Building the Kantorovich potential of five electrons on 9 sites of a Lieb lattice

A finite lattice model has five electrons, at most one per site. The sites are A (2,0), B (0,1), C (1,1), D (2,1), E (3,1), F (2,2), G (1,3), H (2,3), J (3,3):

      A
  B C D E
      F
    G H J

The gate-screened pair energy 100(1/r − 1/√(r² + 9)) is rounded to w = 68, 41, 22, 18, 11, 10, 9, 6 at squared distances r² = 1, 2, 4, 5, 8, 9, 10, 13. The mean occupations are ρ = A 0.45, B 0.95, C 0.95, D 0.5, E 0.4, F 0.45, G 0.45, H 0.45, J 0.4. A plan is a mixture of configurations (lists of occupied sites) with these means, and V is the least mean repulsion of any plan. No quantum state with these occupations has less.

The pair energies are
   B  C  D  E  F  G  H  J
A 18 41 68 41 22  9 10  9
B    68 22 10 18 18 11  6
C       68 22 41 22 18 11
D          68 68 18 22 18
E             41 11 18 22
F                41 68 41
G                   68 22
H                      68

Given any potential u on the sites, call a configuration's repulsion minus its sum of u its net energy. If c is the lowest of the 126 net energies, averaging gives V ≥ c + Σ u_i ρ_i. Start from the Hartree potential Σ_{j≠i} w_ij ρ_j, rounded: u = A 129, B 111, C 167, D 199, E 123, F 182, G 113, H 139, J 97. The lowest is ABDGJ, with c = 208 − 129 − 111 − 199 − 113 − 97 = −441, so V ≥ −441 + 704.95 = 263.95.

If every lowest configuration has at most k electrons in a set S, but ρ(S) > k, raising u on S by δ gains δ(ρ(S) − k), until a fuller configuration ties. Each step scans many sets for an S with a large gain. It lists the configurations that are lowest, then one that ties with them soonest and its present net energy.
1. S = BC has ρ = 1.9 but gets 1 from ABDGJ. BCDGJ has 2 there, at 273 − 111 − 167 − 199 − 113 − 97 = −414, so δ = 27. Now u = (129, 138, 194, 199, 123, 182, 113, 139, 97), c = −468, V ≥ 288.25.
2. S = ACDEFG has ρ = 3.2 but gets 3 from ABDGJ, BCDGJ. ABDFG has 4 there, at 302 − 129 − 138 − 199 − 182 − 113 = −459, so δ = 9. Now u = (138, 138, 203, 208, 132, 191, 122, 139, 97), c = −495, V ≥ 290.05.
3. S = BEH has ρ = 1.8 but gets 1 from ABDFG, ABDGJ, ACEFG, BCDGJ. ABCEH has 3 there, at 257 − 138 − 138 − 203 − 132 − 139 = −493, so δ = 2/2 = 1. Now u = (138, 139, 203, 208, 133, 191, 122, 140, 97), c = −496, V ≥ 290.85.
4. S = ABCDEFJ has ρ = 4.1 but gets 4 from ABCEH, ABCFH, ABDFG, ABDGJ, ACEFG, BCDEH, BCDGJ, BCEFG. ABCFJ has 5 there, at 275 − 138 − 139 − 203 − 191 − 97 = −493, so δ = 3. Now u = (141, 142, 206, 211, 136, 194, 122, 140, 100), c = −508, V ≥ 291.15.

The lowest configurations can now be mixed into ρ, and such a plan attains the bound:
probability | configuration | repulsion | sum of u
0.25 | BCDGJ | 68 + 22 + 18 + 6 + 68 + 22 + 11 + 18 + 18 + 22 = 273 | 781
0.2 | ABCFH | 18 + 41 + 22 + 10 + 68 + 18 + 11 + 41 + 18 + 68 = 315 | 823
0.2 | BCDEH | 68 + 22 + 10 + 11 + 68 + 22 + 18 + 68 + 22 + 18 = 327 | 835
0.1 | ABCFJ | 18 + 41 + 22 + 9 + 68 + 18 + 6 + 41 + 11 + 41 = 275 | 783
0.1 | BCEFG | 68 + 10 + 18 + 18 + 22 + 41 + 22 + 41 + 11 + 41 = 292 | 800
0.05 | ABCEH | 18 + 41 + 41 + 10 + 68 + 10 + 11 + 22 + 18 + 18 = 257 | 765
0.05 | ABDGJ | 18 + 68 + 9 + 9 + 22 + 18 + 6 + 18 + 18 + 22 = 208 | 716
0.05 | ACEFG | 41 + 41 + 22 + 9 + 22 + 41 + 22 + 41 + 11 + 41 = 291 | 799
Hence V = 0.25·273 + 0.2·315 + 0.2·327 + 0.1·275 + 0.1·292 + 0.05·257 + 0.05·208 + 0.05·291 = 291.15, which is 61.18 below the mean field, Σ_{i<j} w_ij ρ_i ρ_j ≈ 352.33. Relative to that 61.18, the gap was 44% initially, 4.7% after step 1, 1.8% after step 2 and 0.49% after step 3.

Since c doesn't depend on ρ, the same u is a tangent bound for every other density:
charge moved | tangent bound | exact | an optimal plan
0.1 from J to H | 291.15 + 0.1·40 = 295.15 | 295.15 | 0.3 ABCFH + 0.25 BCDGJ + 0.2 BCDEH + 0.1 BCEFG + 0.05 ABCEH + 0.05 ABDGJ + 0.05 ACEFG
0.3 from C to E | 291.15 − 0.3·70 = 270.15 | 272.25 | 0.3 ABDGJ + 0.2 BCDEH + 0.2 BCEFH + 0.1 BCEFJ + 0.05 ABCEH + 0.05 ABEFG + 0.05 ACEFG + 0.05 BCEFG
0.3 from J to F | 291.15 + 0.3·94 = 319.35 | 322.8 | 0.25 BCDEH + 0.2 ABCFH + 0.15 ABCFG + 0.1 BCDFG + 0.1 BCDFJ + 0.1 BCEFG + 0.05 ABDFG + 0.05 ACEFG
0.55 from B to F | 291.15 + 0.55·52 = 319.75 | 332.4 | 0.2 CDFGJ + 0.15 ACEFG + 0.15 ACEFH + 0.15 BCDFH + 0.1 ACFGJ + 0.1 BCDFJ + 0.1 BCEFH + 0.05 ABDFH